Building a superpotential for a spiked oscillator, one function at a time

In the continuum in three dimensions, H = −∇² + V(r) (ħ = 1, mass ½), with V(r) = r² + 1/r⁶. Bound the lowest level E with ℓ = 0 and with ℓ = 1 by factorizing H. Errors are relative to the kinetic energy.

Bounds are rounded outwards (lower ones down, upper ones up). Errors come from the printed numbers, unless stated otherwise.

For ℓ = 0 and any φ(r), let A = d/dr − 1/r + φ. On reduced radial functions H = A†A + L, where L = V + φ′ + 2φ/r − φ², so E ≥ inf L (Barta), as A†A ≥ 0. If the solution of Au = 0 has a finite norm and energy, it gives the upper bound ⟨L⟩. Maximizing inf L is a convex problem. Of 35 candidate terms, each step adds the one that does best and can be rounded and proved in interval arithmetic, with near ties going to the shorter formula. A few of the others, picked by rank, are compared with it, using unrounded and uncertified optima. The tables give each step's bounds, L at a few radii, and the time to round and prove the lower bound. Errors are measured from the middle of the node count's interval.

1. Alone, r leaves an error of 99%. Using r/√(25 + r²) instead would make it about the same, and using r/(25 + r²) instead would make it 1.1 times as large. With φ = 0.8r, L = 1/r⁶ + 2.4 + 0.36r² ≥ 3.21, tightest at r ≈ 1.3.
2. Adding 1/r² removes 92% of the error. That gain would be 88% as large with e^(−2r), 41% with r/(0.25 + r²) and 7.5% with √r. With φ = 0.94r − 1.46/r², L = 1/r⁶ − 2.1316/r⁴ + 2.7448/r + 2.82 + 0.1164r² ≥ 4.54, tightest at r ≈ 1.0 and 2.0. Here u = r exp(−1.46/r − 0.47r²).
3. Adding r e^(−r²) removes 44% of the error. That gain would be 83% as large with 1/r³, 24% with 1/(0.5 + r) and 7.7% with √r. With φ = 0.96r − 1.75/r² + 0.46r e^(−r²), L = 1/r⁶ − 3.0625/r⁴ + 3.36/r + 2.88 + 0.0784r² + 1.61e^(−r²)/r + 1.38e^(−r²) − 1.8032r²e^(−r²) − 0.2116r²e^(−2r²) ≥ 4.593, tightest at r ≈ 0.84 and 1.7.

A validated node count gives 4.6599 < E < 4.6600, with a kinetic energy near 1.47.
step | lower | error | upper | error | L(0.7) | L(1.1) | L(1.6) | L(2.1) | L(3) | time
1 | 3.21 | 99% | ∞ | – | 11.08 | 3.40 | 3.38 | 4.00 | 5.64 | 5 ms
2 | 4.54 | 8.2% | 4.725 | 4.4% | 6.42 | 4.56 | 4.57 | 4.54 | 4.76 | 20 ms
3 | 4.593 | 4.6% | 4.679 | 1.3% | 5.137 | 4.677 | 4.597 | 4.609 | 4.667 | 40 ms

Refitting without one term multiplies the final unrounded error by 45 (r), 11 (1/r²) and 1.8 (r e^(−r²)). At step 3 the dual optimum (uncertified), the lowest-energy distribution that these terms can't rule out, puts probabilities 0.136 and 0.864 at r ≈ 0.823 and 1.73. Its ⟨r⟩ ≈ 1.61 and ⟨V⟩ ≈ 3.15 compare with the true 1.60 and 3.19.

For ℓ = 1, L = V + φ′ + 4φ/r − φ².

1. Alone, r leaves an error of 25%. Using r/√(25 + r²) instead would make it 1.2 times as large, and using r/(25 + r²) instead would make it 1.3 times as large. With φ = 0.97r, L = 1/r⁶ + 4.85 + 0.0591r² ≥ 5.06, tightest at r ≈ 1.6.
2. Adding 1/r³ removes 85% of the error. That gain would be 82% as large with 1/r². With φ = 0.93r − 0.92/r³, L = 0.1536/r⁶ − 0.92/r⁴ + 1.7112/r² + 4.65 + 0.1351r² ≥ 5.528, tightest at r ≈ 1.7. Here u = r² exp(−0.46/r² − 0.465r²).
3. Adding r e^(−r) removes 91% of the error. That gain would be 94% as large with r/(1 + r²). With φ = 0.985r − 0.867/r³ − 0.31r e^(−r), L = 0.248311/r⁶ − 0.867/r⁴ + 1.70799/r² + 4.925 + 0.029775r² − 0.53754e^(−r)/r² − 1.55e^(−r) + 0.31r e^(−r) + 0.6107r²e^(−r) − 0.0961r²e^(−2r) ≥ 5.6002, tightest at r ≈ 2.0.

A validated node count gives 5.607460 < E < 5.607461, with a kinetic energy near 2.23.
step | lower | error | upper | error | L(0.7) | L(1.2) | L(1.7) | L(2.2) | L(3) | time
1 | 5.06 | 25% | ∞ | – | 13.38 | 5.27 | 5.06 | 5.14 | 5.38 | 6 ms
2 | 5.528 | 3.6% | 5.6088 | 0.060% | 5.682 | 5.641 | 5.529 | 5.620 | 6.045 | 20 ms
3 | 5.6002 | 0.33% | 5.60774 | 0.013% | 5.855 | 5.6041 | 5.6008 | 5.6005 | 5.6100 | 50 ms

At step 3 the dual optimum (uncertified), the lowest-energy distribution that these terms can't rule out, puts probabilities 0.2549 and 0.7451 at r ≈ 0.9868 and 1.955. Its ⟨r⟩ ≈ 1.71 and ⟨V⟩ ≈ 3.39 compare with the true 1.70 and 3.38.

These factorizations alone put the excitation energy between 0.921 and 1.015.